The Hartree–Fock weight in triplet HOO⁺, from energy moments

HOO⁺ lies in the yz plane, with z pointing from O to O′ and H on the +y side. It has O–H = 1.03 Å, O–O′ = 1.22 Å and ∠HOO′ = 117°. Ĥ is the Coulomb Hamiltonian of 12 electrons (4 more are frozen) in 9 orbitals: 3a′² 4a′² 5a′² 6a′² 1a″² 7a′¹ 2a″¹ of Hartree–Fock (ROHF) in cc-pVDZ, and the 2 virtual combinations closest to the STO-3G space. Its rounded integrals define a finite-basis problem, not the continuum one. Energies are in mEh, with totals counted from E(ROHF) = −149.792 Eh. The spin-averaged Fock levels are 3a′ −2055, 4a′ −1543, 5a′ −1184 (45% on O′), 6a′ −1082 (74% on O), 1a″ −1080 (66% on O), 7a′ −659 (88% on O′), 2a″ −613 (66% on O′), 8a′ 56 (57% on H) and 9a′ 203 (50% on O). Percentages are uncertified weights of orbitals on atoms and, below, of vectors in excitations i → a of the ROHF determinant (only the largest are listed).

ψ is the lowest of 1722 ³A″ states (in Cs), with energy E₀. Bound w = |⟨Φ|ψ⟩|², for the ROHF determinant Φ, from its Lanczos coefficients a_k (diagonal) and b_k, which encode its energy moments, and a sharp floor under the second level. Bounds are rounded outwards. Widths are taken from the printed bounds; other table entries, intermediate steps and diagnostics use unrounded values.

As exceptions, (V/D)², the share of the variance and the share of the slack come from the printed numbers.

The second ³A″ level (61% 6a′ → 7a′), rounded down, is β = 125. A verified Cholesky factorization of Ĥ − β plus a rank-one term proves that only ψ lies below it (this step needs the whole matrix, and is not timed below). So w is Φ's whole weight below 125. These are the heaviest excitations in ψ, each with the norm V and mean energy D of its part of ĤΦ, and the first-order weight (V/D)² (all uncertified):
excitation | coupling V | energy D | (V/D)² | weight in ψ
6a′ 1a″ → 7a′ 2a″ | 87 | 816 | 0.011 | 0.0081
6a′ → 7a′ | 0 | – | 0 | 0.0079
5a′ 1a″ → 2a″ 9a′ | 157 | 1322 | 0.014 | 0.0078
5a′ 6a′ → 7a′ 9a′ | 109 | 1324 | 0.0068 | 0.0042
6a′ 1a″ → 2a″ 9a′ | 92 | 1136 | 0.0066 | 0.0038

Their V² make up 24% of the variance, b₁² = 463.75². With a₁ = 0, Cantelli's inequality gives w ≥ 125²/(125² + 463.75²) ≈ 0.067. Next, a₂ = 2308.89, so the Ritz values are 1154.445 ∓ √(1154.445² + 463.75²) = −89.66 and 2398.55. As E₀ is below the first, averaging (Ĥ − 2398.55)² in Φ gives w ≤ (463.75² + 2398.55²)/2488.21² ≈ 0.964 (Gauss). For the other side, the pivots of the Lanczos matrix minus β start from d₁ = −125, with d₂ = 2308.89 − 125 + 463.75²/125 = 3904.4. Closing the chain with a* = β + b₂²/d₂ = 125 + 916.19²/3904.4 = 340.0 makes β an eigenvalue, with the levels −213.7, 125 and 2737.6 (Gauss–Radau) and the lowest eigenvector (1, −0.4608, 0.7624). No spectrum with these moments has less weight below β (Chebyshev–Markov–Stieltjes), so w ≥ 1/(1 + 0.4608² + 0.7624²) ≈ 0.557.

Repeating this for 10 steps (11 ms to find a_k and b_k), the lowest levels also enclose E₀ (Lehmann, Ritz). The last column uses the uncertified w = 0.92667:
k | a_k | b_k | d_k | a* | E₀ ≥ | E₀ ≤ | w ≥ | w ≤ | width/(1 − w)
1 | 0 | 464 | −125 | −1595 | −1720.5 | 0 | 0.067 | 1 | 13
2 | 2309 | 916 | 3904 | 340 | −213.7 | −89.6 | 0.557 | 0.964 | 5.6
3 | 3019 | 1523 | 2679 | 991 | −129.6 | −100.4 | 0.807 | 0.952 | 2.0
4 | 3535 | 1947 | 2543 | 1616 | −114.5 | −103.6 | 0.880 | 0.946 | 0.90
5 | 3717 | 1959 | 2101 | 1952 | −110.5 | −105.3 | 0.904 | 0.941 | 0.50
6 | 3956 | 1905 | 2004 | 1936 | −109.0 | −106.4 | 0.914 | 0.936 | 0.30
7 | 3553 | 1700 | 1616 | 1913 | −108.4 | −107.1 | 0.919 | 0.932 | 0.18
8 | 3989 | 1788 | 2076 | 1665 | −108.01 | −107.43 | 0.9225 | 0.9290 | 0.089
9 | 3809 | 1756 | 2144 | 1563 | −107.83 | −107.56 | 0.9245 | 0.9278 | 0.045
10 | 3852 | 1956 | 2289 | 1797 | −107.74 | −107.61 | 0.9255 | 0.9273 | 0.025

At k = 3, 83% of the slack is in the lower bound, whose spectrum puts 0.15 at 125. The true second level has 0.0022, and the heaviest excited levels have 0.0022 at 126 (61% 6a′ → 7a′), 0.0035 at 183 (45% 1a″ → 2a″) and 0.015 at 246 (49% 5a′ → 7a′), uncertified. Lowering β to 9 or −61 would leave w ≥ 0.558 or 0.138. Knowing E₀ = −107.66 would give Eckart's w ≥ 125/232.66 ≈ 0.537, and Gordon's w ≤ 1/(1 + (107.66/463.75)²) ≈ 0.949, and then [0.876, 0.939] at k = 2, [0.911, 0.934] at k = 3 and [0.919, 0.930] at k = 4.

Varying O–O′, with new orbitals each time:
O–O′ | b₁ | a₂ | b₂ | β | w ≥ (Cantelli) | w at k = 2 | w later | heaviest excitation
1.10 Å | 469 | 2710 | 1025 | 202 | 0.156 | [0.692, 0.973] | [0.9472, 0.9499] at k = 8 | 0.71% 1a″ 6a′ → 7a′ 2a″
1.22 Å | 464 | 2309 | 916 | 125 | 0.067 | [0.557, 0.964] | [0.9245, 0.9278] at k = 9 | 0.81% 6a′ 1a″ → 7a′ 2a″
1.40 Å | 410 | 1872 | 846 | 39 | 0.008 | [0.299, 0.959] | [0.8146, 0.8178] at k = 13 | 6.4% 1a″ → 2a″
1.60 Å | 349 | 1649 | 804 | −24 | none | [0.055, 0.961] | [0.6640, 0.6680] at k = 17 | 13% 1a″ → 2a″
2.00 Å | 291 | 1637 | 736 | −68 | none | [0, 0.972] | [0.343, 0.403] at k = 20 | 36% 1a″ 6a′ → 2a″ 8a′

So w falls at each step from 1.10 Å to 2.00 Å.